How much charge puts LiHe⁴⁺'s 5gγ level at −25/72?

An electron in ℝ³ has H = −½Δ − λ(3/r_A + 2/r_B) in atomic units, with A and B fixed 1.2 apart. 5gγ is the lowest level with axial angular momentum 4. We enclose the coupling λ at which its energy is −25/72.

Bounds are rounded outwards (lower ones down, upper ones up), and the denominator ⟨P·WP⟩ is rounded down. Gaps come from the printed bounds.

Put ξ = (r_A+r_B)/1.2, η = (r_B−r_A)/1.2 and ψ = (x+iy)⁴e^(−0.5ξ)P(ξ,η), with AB along z. Times 2r_Ar_B, the equation becomes LP = λWP, with W = 6ξ + 1.2η ≥ 4.8 and
LP = −(ξ²−1)(P_ξξ − P_ξ) − 10ξ(P_ξ − 0.5P) − (1−η²)(P_ηη − 0.25P) + 10ηP_η.
L is symmetric for the weight [(ξ²−1)(1−η²)]⁴e^(−ξ), under which ξ and η are independent, with ⟨ξ⟩ = 2431/266, ⟨ξ²⟩ = 12288/133, ⟨ξ³⟩ = 272501/266, ⟨ξ⁴⟩ = 1644863/133, ⟨η²⟩ = 1/11, ⟨η⁴⟩ = 3/143, ⟨η⁶⟩ = 1/143 and ⟨η⁸⟩ = 7/2431.

λ is the lowest eigenvalue of this problem, and Temple's bound needs a floor ρ under the second. The values of 1/λ are the eigenvalues of the attraction relative to −½Δ + 25/72. For one charge Z they are (6/5)Z times 1/5 (once), 1/6, 1/7, …, from hydrogen's levels at m = 4. By Weyl's inequality, the sum's second is at most A's second plus B's first. So 1/λ₂ ≤ (18/5)(1/6) + (12/5)(1/5), and ρ = 25/27 will do. Adding the two top ones already gives λ ≥ 5/6.

L acts as
L(1) = 0.25 + 5ξ − 0.25η²,
L(η) = 10.25η + 5ξη − 0.25η³,
L(ξ) = −1 − 9.75ξ + 6ξ² − 0.25ξη²,
L(η²) = −2 + 22.25η² + 5ξη² − 0.25η⁴,
so P = 200 + ξ + 20η + 3η² has LP = 43 + 990.25ξ + 205η + 6ξ² + 100ξη + 16.75η² + 14.75ξη² − 5η³ − 0.75η⁴ and WP = 1200ξ + 240η + 6ξ² + 121.2ξη + 24η² + 18ξη² + 3.6η³.
Then ⟨P·LP⟩/⟨P·WP⟩ ≈ 2.035060×10⁶/2430472, the mean, is between 0.83731 and 0.83732, so λ ≤ 0.83732. The residual f = LP − 0.84WP is
43 − 17.75ξ + 3.4η + 0.96ξ² − 1.808ξη − 3.41η² − 0.37ξη² − 8.024η³ − 0.75η⁴.
Averaged over η, f² is about 1821.6 − 1518.3ξ + 398.49ξ² − 34.145ξ³ + 0.92160ξ⁴, and its exact coefficients give ⟨f²⟩ ≤ 1182. The variance is at most ⟨f²/W⟩/⟨P·WP⟩, and W ≥ 4.8 puts that under 1182/(4.8×2430472) ≤ 0.000102. Temple's bound, mean − variance/(ρ − mean), is λ ≥ 0.83731 − 0.000102/(25/27 − 0.83732) ≥ 0.8361.

Goerisch's device recovers what W ≥ 4.8 wastes: for any polynomial w, ⟨f²/W⟩ ≤ 2⟨fw⟩ − ⟨Ww²⟩ + ⟨(f−Ww)²⟩/4.8. From 247 at w = 0, the best w of degrees (0,1) in ξ and η gives 95.1 (λ ≥ 0.83686), (1,2) gives 28.1 (λ ≥ 0.83717), (1,4) gives 28.1 (λ ≥ 0.83717), (2,6) gives 23.9 (λ ≥ 0.83719) and (4,8) gives 22.7 (λ ≥ 0.83720).

At w = 0, dropping any term but the 200 from 200 + ξ + 20η + 3η² leaves [0.8325, 0.8375] without 20η, [0.8357, 0.8374] without ξ and [0.8361, 0.8374] without 3η².

Lehmann's method maximizes Temple's bound over all P of given degrees in ξ and η, still with ρ = 25/27. The small w has the same degrees as P, and the large w, which the gap refers to, one more in ξ and two more in η. Each row raises whichever degree turns out to help more.
degrees | λ ≥ (small w) | λ ≥ (large w) | λ ≤ | gap/λ | time
(0,0) | 0.83329 | 0.83697 | 0.83748 | 0.061% | 1 ms
(0,1) | 0.837049 | 0.837252 | 0.837311 | 0.0070% | 2 ms
(1,1) | 0.837206 | 0.837284 | 0.837302 | 0.0021% | 4 ms
(2,1) | 0.8372299 | 0.8372914 | 0.8373006 | 0.0011% | 8 ms
(2,2) | 0.8372921 | 0.8372966 | 0.8372993 | 0.00032% | 20 ms
(3,2) | 0.83729709 | 0.83729835 | 0.83729918 | 9.9×10⁻⁵% | 30 ms
(4,2) | 0.83729838 | 0.83729885 | 0.83729916 | 3.7×10⁻⁵% | 60 ms
(5,2) | 0.83729877 | 0.83729902 | 0.83729915 | 1.6×10⁻⁵% | 80 ms

By scaling, charges 3 and 2 at the distance 1.2λ have the energy (−25/72)/λ². By the virial theorem, distance times energy falls as they part, so LiHe⁴⁺ at 1.2 has 5gγ below (−25/72)/0.8373 ≤ −0.4146.